The Jordan–Wigner solution of the transverse-field Ising model on a triangle

Each site has a spin ½ with Pauli matrices X, Y, Z, and a string is a product of these. Enclose the lowest eigenvalue E₀ of
  (a) H = X₁X₂ + X₂X₃ + X₁X₃ − Z₁ − Z₂ − 2Z₃
  (b) H = 2X₁X₂ + 2X₂X₃ + 2X₁X₃ − Z₁ − Z₂ − Z₃

Bounds, including intermediate ones, are rounded outwards (lower ones down, upper ones up). Percentages come from the rounded numbers as printed.

(a) Let aⱼ = Z₁⋯Zⱼ₋₁Xⱼ and bⱼ = Z₁⋯Zⱼ₋₁Yⱼ, which all anticommute and square to 1. The parity Π = Z₁Z₂Z₃ commutes with H. Then X₁X₂ = ia₂b₁, X₂X₃ = ia₃b₂, X₁X₃ = −ia₁b₃Π, Z₁ = −ia₁b₁, Z₂ = −ia₂b₂, Z₃ = −ia₃b₃. So H = Σ Mⱼₖ iaⱼbₖ in each sector. Rotating the a's and the b's separately makes M diagonal, so the levels are Σ ±ε over its singular values ε. The level −Σε has Π = sign det M, and each change of a sign flips Π.

For Π = 1, M = [[1, 0, −1], [1, 1, 0], [0, 1, 2]] and MMᵀ = [[2, 1, −2], [1, 2, 1], [−2, 1, 5]], with characteristic polynomial x³ − 9x² + 18x − 1. Its roots x = ε² give
  0.23 < ε < 0.24, where it goes from about −0.073 to 0.0071
  1.69 < ε < 1.7, where it goes from about 0.29 to −0.011
  2.46 < ε < 2.47, where it goes from about −0.047 to 0.91
As det M = 1, no mode need be excited. The lowest level is at least −0.24 − 1.7 − 2.47 = −4.41 and at most −4.380.

For Π = −1, M = [[1, 0, 1], [1, 1, 0], [0, 1, 2]] and MMᵀ = [[2, 1, 2], [1, 2, 1], [2, 1, 5]], with characteristic polynomial x³ − 9x² + 18x − 9. Its roots x = ε² give
  0.87 < ε < 0.88, where it goes from about −0.098 to 0.0063
  1.34 < ε < 1.35, where it goes from about 0.093 to −0.035
  2.53 < ε < 2.54, where it goes from about −0.27 to 1.1
As det M = 3, the lowest mode must be excited. The lowest level is at least −1.35 − 2.54 + 0.87 = −3.02 and at most −2.990.

So −4.410 ≤ E₀ ≤ −4.380, and the ground state has Π = 1. The term-by-term bound, −7, is 59% deeper than this lower bound.

(b) For Π = 1, M = [[1, 0, −2], [2, 1, 0], [0, 2, 1]] and MMᵀ = [[5, 2, −2], [2, 5, 2], [−2, 2, 5]], with characteristic polynomial x³ − 15x² + 63x − 49 = (x − 7)²(x − 1). Its roots x = ε² give
  ε² = 7, so ε = √7, twice
  ε² = 1, so ε = 1
As det M = −7, the lowest mode must be excited. The lowest level is −√7 − √7 + 1 = 1 − 2√7 ≈ −4.2915.

For Π = −1, M = [[1, 0, 2], [2, 1, 0], [0, 2, 1]] and MMᵀ = [[5, 2, 2], [2, 5, 2], [2, 2, 5]], with characteristic polynomial x³ − 15x² + 63x − 81 = (x − 9)(x − 3)². Its roots x = ε² give
  ε² = 9, so ε = 3
  ε² = 3, so ε = √3, twice
As det M = 9, the lowest mode must be excited. The lowest level is −√3 − 3 + √3 = −3.

So E₀ = 1 − 2√7 ≈ −4.2915, and the ground state has Π = 1. The term-by-term bound, −9, is 110% too low.